Lowest energy at 4 flux quanta per cell in a square lattice with plane group p4

A spinless charge in the infinite plane has H = (−i∇ − A)² + V, with

V = −0.4 C₁ + 0.3 C₂ − 0.2 C₃
C₁ = cos x cos y
C₂ = cos(2x + y) + cos(x − 2y)
C₃ = cos(2x − y) + cos(x + 2y)

Lengths are in units of a/2π and energies of (2πħ/a)²/2m, for a square of side a. Reciprocal vectors G = (h, j) have integer entries, and |G|² = h² + j². The field B = curl A is uniform, and B times the cell's area is 2π × 4. Bound the bottom E₀ of the spectrum.

Bounds are rounded outwards (lower ones down, upper ones up) unless marked ≈, and the factors exp(−X/2) and √(1 − exp(−X)) below are rounded up. Percentages come from the printed numbers.

The cell's area is 4π², so B ≈ 0.6366198, and without V the Landau levels are (2n + 1)B. Term by term V ≥ −(0.4×1 + 0.3×2 + 0.2×2) = −1.4, and subdividing the cell proves V ≥ v = −0.668. Hence E₀ ≥ B + v ≥ −0.032. By the diamagnetic inequality, E₀ is also at least its value with no field, which plane waves put above −0.043. To mix the two, let K = (−i∇ − A)² ≥ B and write H = 0.8K + (0.2K + V). The bracket is at least the bottom of −0.2∇² + V, which plane waves put above −0.162. So E₀ ≥ 0.8B − 0.162 ≥ 0.347, better than either.

Let P project on the lowest Landau level. It turns a wave exp(iG·r) into exp(−X/2) times a unitary, with X = |G|²/2B. These are the waves of V and V²:

wave | G² | sum of coefficients' sizes ≤ | X | exp(−X/2) ≤
C₁ | 2 | 1 | 1.571 | 0.456
C₂ | 5 | 2 | 3.93 | 0.141
C₃ | 5 | 2 | 3.93 | 0.141
C₄ = cos x + cos y | 1 | 2 | 0.785 | 0.676
C₅ = cos 2x + cos 2y | 4 | 2 | 3.142 | 0.208
C₆ = cos 2x cos 2y | 8 | 1 | 6.28 | 0.044
C₇ = cos 3x + cos 3y | 9 | 2 | 7.07 | 0.030
C₈ = cos(3x + y) + cos(x − 3y) | 10 | 2 | 7.85 | 0.020
C₉ = cos(3x − y) + cos(x + 3y) | 10 | 2 | 7.85 | 0.020
C₁₀ = cos(3x + 2y) + cos(2x − 3y) | 13 | 2 | 10.2 | 0.007
C₁₁ = cos(3x − 2y) + cos(2x + 3y) | 13 | 2 | 10.2 | 0.007
C₁₂ = cos 4x + cos 4y | 16 | 2 | 12.6 | 0.002
C₁₃ = cos 3x cos 3y | 18 | 1 | 14.1 | 0.001
C₁₄ = cos(4x + 2y) + cos(2x − 4y) | 20 | 2 | 15.7 | 0.001
C₁₅ = cos(4x − 2y) + cos(2x + 4y) | 20 | 2 | 15.7 | 0.001

So ‖PVP‖ ≤ 0.4×0.456 + 0.6×0.141 + 0.4×0.141 = 0.3234. Each wave leaks out of the level with amplitude √(1 − exp(−X)), so the squared coupling to higher levels is at most (0.4×0.891 + 0.6×0.991 + 0.4×0.991)² ≤ 1.816. It's also at most ‖PV²P‖, and
V² = 0.17 − 0.12 C₁ + 0.04 C₂ − 0.06 C₃ − 0.02 C₄ − 0.02 C₅ + 0.04 C₆ − 0.02 C₇ + 0.04 C₈ + 0.09 C₉ − 0.06 C₁₀ + 0.04 C₁₁ − 0.06 C₁₂ − 0.12 C₁₃ + 0.045 C₁₄ + 0.02 C₁₅
makes that at most 0.17 + 0.12×0.456 + 0.08×0.141 + 0.12×0.141 + 0.04×0.676 + 0.04×0.208 + 0.04×0.044 + 0.04×0.03 + 0.08×0.02 + 0.18×0.02 + 0.12×0.007 + 0.08×0.007 + 0.12×0.002 + 0.12×0.001 + 0.09×0.001 + 0.04×0.001 ≤ 0.299. The two blocks of H are at least B − 0.3234 ≥ 0.3132 and 3B + v ≥ 1.2418. The 2×2 matrix with that diagonal and squared coupling 0.299 gives E₀ ≥ 0.060, which is no improvement. From above, the level's Gaussian state damps each wave by exp(−X). Centred at (1, 1)π, where C₁ ≈ 1.00, C₂ ≈ −2.00 and C₃ ≈ −2.00, it gives E₀ ≤ 0.550.

The unitaries for (1, 0) and (0, 1) commute up to exp(±2πi × 1/4), so they reduce to 4×4 clock and shift matrices, times phases exp(iθ₁) and exp(iθ₂). Now let P keep N levels. At each θ, Ritz's method gives an upper bound. Any E < (2N + 1)B + v is a lower one if no eigenvalue falls below it on subtracting [PV²P − (PVP)²]/[(2N + 1)B + v − E] (Schur). The best state's energy is stationary in θ, so a grid of half-spacing δ misses it by at most ½Σ|V(G)|(|h| + |j|)²δ² ≈ 5.30δ², an allowance that the lower bounds include.

N | (2N + 1)B + v | E₀ ≥ | E₀ ≤ | width/(B − E₀) | allowance for θ | time
1 | 1.24 | 0.351 | 0.454 | 52% | 0.0011 | 2.5 s
2 | 2.52 | 0.410 | 0.453 | 22% | 0.0011 | 0.7 s
4 | 5.06 | 0.433 | 0.451 | 9.1% | 0.00012 | 1.5 s
8 | 10.15 | 0.4388 | 0.4402 | 0.71% | 1.4×10⁻⁵ | 2.4 s
20 | 25.43 | 0.439001 | 0.439016 | 0.0076% | 1.4×10⁻⁵ | 8.9 s

So 0.439001 ≤ E₀ ≤ 0.439016, and the lattice lowers the energy by between 0.197603 and 0.197619. The lowest level's upper bound alone finds 92% of the proved 0.197603. At other fields:

flux quanta | B | E₀ | B − E₀
0 | 0 | [−0.043, −0.042] | [0.042, 0.043]
2 | 0.3183 | [0.199, 0.201] | [0.117, 0.120]
4 | 0.6366198 | [0.439001, 0.439016] | [0.197603, 0.197619]
8 | 1.2732 | [1.001, 1.002] | [0.271, 0.273]